Lowest energy at 3 flux quanta per cell in a rectangular lattice with plane group p2mg

A spinless charge in the infinite plane has H = (−i∇ − A)² + V, with

V = 0.1 C₁ − 0.1 C₂ − 0.05 C₃
C₁ = cos y
C₂ = sin x sin y
C₃ = cos 2y

The coordinates are the phases bᵢ·r of the cell's reciprocal basis, so ∇² = ∂x² + 0.75∂y², with energies in units of ħ²b₁²/2m. Reciprocal vectors G = (h, j) have integer entries, and |G|² = h² + 0.75j². Lengths are in units of 1/b₁. The field B = curl A is uniform, and B times the cell's area is 2π × 3. Bound the bottom E₀ of the spectrum.

Bounds are rounded outwards (lower ones down, upper ones up) unless marked ≈, and the factors exp(−X/2) and √(1 − exp(−X)) below are rounded up. Percentages come from the printed numbers.

The cell's area is 4π²/√0.75, so B ≈ 0.4134967, and without V the Landau levels are (2n + 1)B. Term by term V ≥ −(0.1×1 + 0.1×1 + 0.05×1) = −0.25, and subdividing the cell proves V ≥ v = −0.167. Hence E₀ ≥ B + v ≥ 0.2464. By the diamagnetic inequality, E₀ is also at least its value with no field, which plane waves put above −0.0088. To mix the two, let K = (−i∇ − A)² ≥ B and write H = 0.9K + (0.1K + V). The bracket is at least the bottom of −0.1∇² + V, which plane waves put above −0.0663. So E₀ ≥ 0.9B − 0.0663 ≥ 0.3058, better than either.

Let P project on the lowest Landau level. It turns a wave exp(iG·r) into exp(−X/2) times a unitary, with X = |G|²/2B. These are the waves of V and V²:

wave | G² | sum of coefficients' sizes ≤ | X | exp(−X/2) ≤
C₁ | 0.75 | 1 | 0.907 | 0.636
C₂ | 1.75 | 1 | 2.116 | 0.348
C₃ | 3 | 1 | 3.628 | 0.164
C₄ = cos 2x | 4 | 1 | 4.837 | 0.090
C₅ = sin x sin 2y | 4 | 1 | 4.837 | 0.090
C₆ = cos 3y | 6.75 | 1 | 8.16 | 0.017
C₇ = cos 2x cos 2y | 7 | 1 | 8.46 | 0.015
C₈ = sin x sin 3y | 7.75 | 1 | 9.37 | 0.010
C₉ = cos 4y | 12 | 1 | 14.5 | 0.001

So ‖PVP‖ ≤ 0.1×0.636 + 0.1×0.348 + 0.05×0.164 = 0.1066. Each wave leaks out of the level with amplitude √(1 − exp(−X)), so the squared coupling to higher levels is at most (0.1×0.773 + 0.1×0.938 + 0.05×0.987)² ≤ 0.0486. It's also at most ‖PV²P‖, and
V² = 0.00875 − 0.005 C₁ − 0.005 C₂ + 0.0025 C₃ − 0.0025 C₄ − 0.01 C₅ − 0.005 C₆ + 0.0025 C₇ + 0.005 C₈ + 0.00125 C₉
makes that at most 0.00875 + 0.005×0.636 + 0.005×0.348 + 0.0025×0.164 + 0.0025×0.09 + 0.01×0.09 + 0.005×0.017 + 0.0025×0.015 + 0.005×0.01 + 0.00125×0.001 ≤ 0.0154. The two blocks of H are at least B − 0.1066 ≥ 0.30689 and 3B + v ≥ 1.07349. The 2×2 matrix with that diagonal and squared coupling 0.0154 gives E₀ ≥ 0.2873, which is no improvement. From above, the level's Gaussian state damps each wave by exp(−X). Centred at (0, 1)π, where C₁ ≈ −1.00, C₂ ≈ 0 and C₃ ≈ 1.00, it gives E₀ ≤ 0.3718.

The unitaries for (1, 0) and (0, 1) commute up to exp(±2πi × 1/3), so they reduce to 3×3 clock and shift matrices, times phases exp(iθ₁) and exp(iθ₂). Now let P keep N levels. At each θ, Ritz's method gives an upper bound. Any E < (2N + 1)B + v is a lower one if no eigenvalue falls below it on subtracting [PV²P − (PVP)²]/[(2N + 1)B + v − E] (Schur). The best state's energy is stationary in θ, so a grid of half-spacing δ misses it by at most ½Σ|V(G)|(|h| + |j|)²δ² ≈ 0.350δ², an allowance that the lower bounds include.

N | (2N + 1)B + v | E₀ ≥ | E₀ ≤ | width/(B − E₀) | allowance for θ | time
1 | 1.07 | 0.3291 | 0.3378 | 11% | 0.00013 | 0.3 s
2 | 1.90 | 0.3335 | 0.3374 | 4.9% | 1.5×10⁻⁵ | 1.1 s
4 | 3.55 | 0.33457 | 0.33524 | 0.85% | 1.5×10⁻⁵ | 1.1 s
8 | 6.86 | 0.334665 | 0.334693 | 0.036% | 1.5×10⁻⁵ | 1.8 s
20 | 16.79 | 0.334665 | 0.334681 | 0.020% | 1.5×10⁻⁵ | 5.4 s

So 0.334665 ≤ E₀ ≤ 0.334681, and the lattice lowers the energy by between 0.078815 and 0.078832. The lowest level's upper bound alone finds 96% of the proved 0.078815. At other fields:

flux quanta | B | E₀ | B − E₀
0 | 0 | [−0.0088, −0.0087] | [0.0087, 0.0088]
2 | 0.27566 | [0.2128, 0.2132] | [0.0624, 0.0629]
3 | 0.4134967 | [0.334665, 0.334681] | [0.078815, 0.078832]
6 | 0.82699 | [0.7197, 0.7201] | [0.1068, 0.1073]